TM gap above band 5 of a rectangular photonic crystal of round rods, with plane group p2mm

Light in the plane of an infinite crystal obeys −∇²E = (2πν)² εE, for the field perpendicular to the plane, where ν is 1 over the vacuum wavelength. The cell is spanned by perpendicular vectors of lengths 1 and 1.5. With centres in fractional coordinates, ε = 12 in a disc of radius 0.13 centred at (1/2, 1/2); ε = 12 in discs of radius 0.09 centred at (1/4, 0.2), (1/4, 0.8), (3/4, 0.2) and (3/4, 0.8); and ε = 1 elsewhere. Bound max ν₅(k) and min ν₆(k) over the Brillouin zone.

Bounds, including that on |k|, are rounded outwards (lower ones down, upper ones up). So are the percentages that bound gap/midgap, which come from the printed bounds on ν.

Wave vectors are listed in the reciprocal basis, so exp(2πi G·r) is periodic for integers G = (h, j), and |G|² = h² + (4/9)j². The discs fill f = π×0.13²/1.5 ≈ 0.03540 and 4×π×0.09²/1.5 ≈ 0.06786 of the cell. So ε has mean 2.136 and Fourier coefficients 11 × Σ f F S, where F = 2J₁(x)/x at x = 2π|G| × radius, and S is the mean of exp(−2πi G·r) over the centres. These are the first few, with each entry calculated from unrounded values:

G | G² | x | F | S | coefficient
(0, 1) | 4/9 | 0.54, 0.38 | 0.963, 0.982 | −1, 0.309 | −0.149
(1, 0) | 1 | 0.82, 0.57 | 0.919, 0.961 | −1, 0 | −0.358
(1, 1) | 13/9 | 0.98, 0.68 | 0.884, 0.943 | 1, 0 | 0.344
(0, 2) | 16/9 | 1.09, 0.75 | 0.859, 0.931 | 1, −0.809 | −0.228
(1, 2) | 25/9 | 1.36, 0.94 | 0.786, 0.893 | −1, 0 | −0.306
(2, 0) | 4 | 1.63, 1.13 | 0.702, 0.848 | 1, −1 | −0.360
(0, 3) | 4 | 1.63, 1.13 | 0.702, 0.848 | −1, −0.809 | −0.785

Write [g] for a function's matrix in the kept plane waves. Ritz's method, with [ε], gives upper bounds. By Cauchy–Schwarz, multiplication by a positive g is at least the operator that is [1/g]⁻¹ on those waves and 0 on the rest. Apply that to g = c − ε, with a constant c > 12. The omitted waves then decouple and see ε = c. So replacing [ε] by c − [1/g]⁻¹ gives lower bounds, so long as each omitted wave has |k + G|² ≥ cν².

Symmetry and time reversal leave 1/4 of the zone, a quadrilateral with corners Γ = (0, 0), Y = (0, 1/2), X = (1/2, 0) and S = (1/2, 1/2). There |k| ≤ 0.601, so c = (least omitted |G| − 0.601)²/0.84², rounded down, serves up to ν = 0.84. Where a coarse search puts the edges:

waves | next G² | c | ν₅ at Γ | ν₆ at X | time
15 | 4 | 2.77 | ≤ 0.619, no lower bound | ≤ 0.751, no lower bound | 4 ms
47 | 97/9 | 10.1 | ≤ 0.581, no lower bound | ≤ 0.726, no lower bound | 7 ms
133 | 256/9 | 31.7 | [0.552, 0.567] | [0.692, 0.707] | 41 ms
349 | 676/9 | 92.1 | [0.5624, 0.5656] | [0.7019, 0.7043] | 0.4 s

With 349 waves, the symmetry points and corners have:

k | vacuum ν² | ν₅ | ν₆
Γ | 0, 4/9 (×2), 1 (×2), 13/9 (×4) | [0.562, 0.566] | [0.776, 0.778]
Y | 1/9 (×2), 1 (×2), 10/9 (×4) | [0.555, 0.559] | [0.783, 0.788]
X | 1/4 (×2), 25/36 (×4) | [0.481, 0.485] | [0.701, 0.705]
S | 13/36 (×4), 5/4 (×4) | [0.520, 0.523] | [0.721, 0.725]

The quadratic form is convex in k. So on a triangle, the top Ritz value in the centre's five lowest states is greatest at a corner, and bounds ν₅ from above. Five triangles give ν₅ ≤ 0.5983:

corners | its ν there
Γ, Y, (1/4, 1/4) | 0.5788, 0.5696, 0.5518
Γ, (1/4, 0), (1/4, 1/4) | 0.5823, 0.5445, 0.5442
(1/4, 0), X, (1/4, 1/4) | 0.5447, 0.4947, 0.5445
(1/4, 1/4), Y, S | 0.5408, 0.5983, 0.5390
(1/4, 1/4), X, S | 0.5447, 0.5108, 0.5426

For ν₆, take the lower-bound form, replace it by its tangent in k at the centre, and add a large penalty, of rank five, on its own five lowest states there. The least eigenvalue is then at most ν₆², and concave in k, so it's least at a corner. Five triangles give ν₆ ≥ 0.6748:

corners | its ν there
Γ, Y, (1/4, 1/4) | 0.7459, 0.7646, 0.7211
Γ, (1/4, 0), (1/4, 1/4) | 0.7539, 0.7213, 0.7229
(1/4, 0), X, (1/4, 1/4) | 0.7204, 0.6815, 0.7240
(1/4, 1/4), Y, S | 0.7293, 0.7622, 0.6866
(1/4, 1/4), X, S | 0.7207, 0.6748, 0.7037

Now bisect the worst cell repeatedly, each half keeping its parent's bound if that is better.

triangles | max ν₅ ≤ | min ν₆ ≥ | gap/midgap ≥ | time
2 + 2 | 0.6262 | 0.6493 | 3.6% | 0.2 s
5 + 5 | 0.5983 | 0.6748 | 12.0% | 0.6 s
20 + 20 | 0.5671 | 0.7017 | 21.2% | 2.7 s
80 + 80 | 0.5656 | 0.7019 | 21.5% | 11 s

So 0.5656 < ν < 0.7019 has no TM mode. Conversely ν₅ ≥ 0.5624 at Γ and ν₆ ≤ 0.7043 at X, which encloses both edges and limits the ratio to 22.5%. Before rounding, the cutoff's uncertainty in those two levels makes up nearly all of the enclosures' combined width. Those two Ritz states hold 90% and 45% of their electric energy where ε = 12.

TE modes fill this gap: band 4 runs from below 0.562 at S to above 0.815 at Y.

With 147 waves and other sizes:

radius | max ν₅ | min ν₆
0.115, 0.075 | [0.603, 0.631] | [0.729, 0.748]
0.125, 0.085 | [0.564, 0.586] | [0.701, 0.721]
0.135, 0.095 | [0.530, 0.549] | [0.671, 0.691]
0.145, 0.105 | [0.502, 0.519] | [0.640, 0.661]

Raising ε anywhere lowers every frequency, so 0.631 < ν < 0.64 stays free of TM modes even if each radius errs independently by up to 0.015.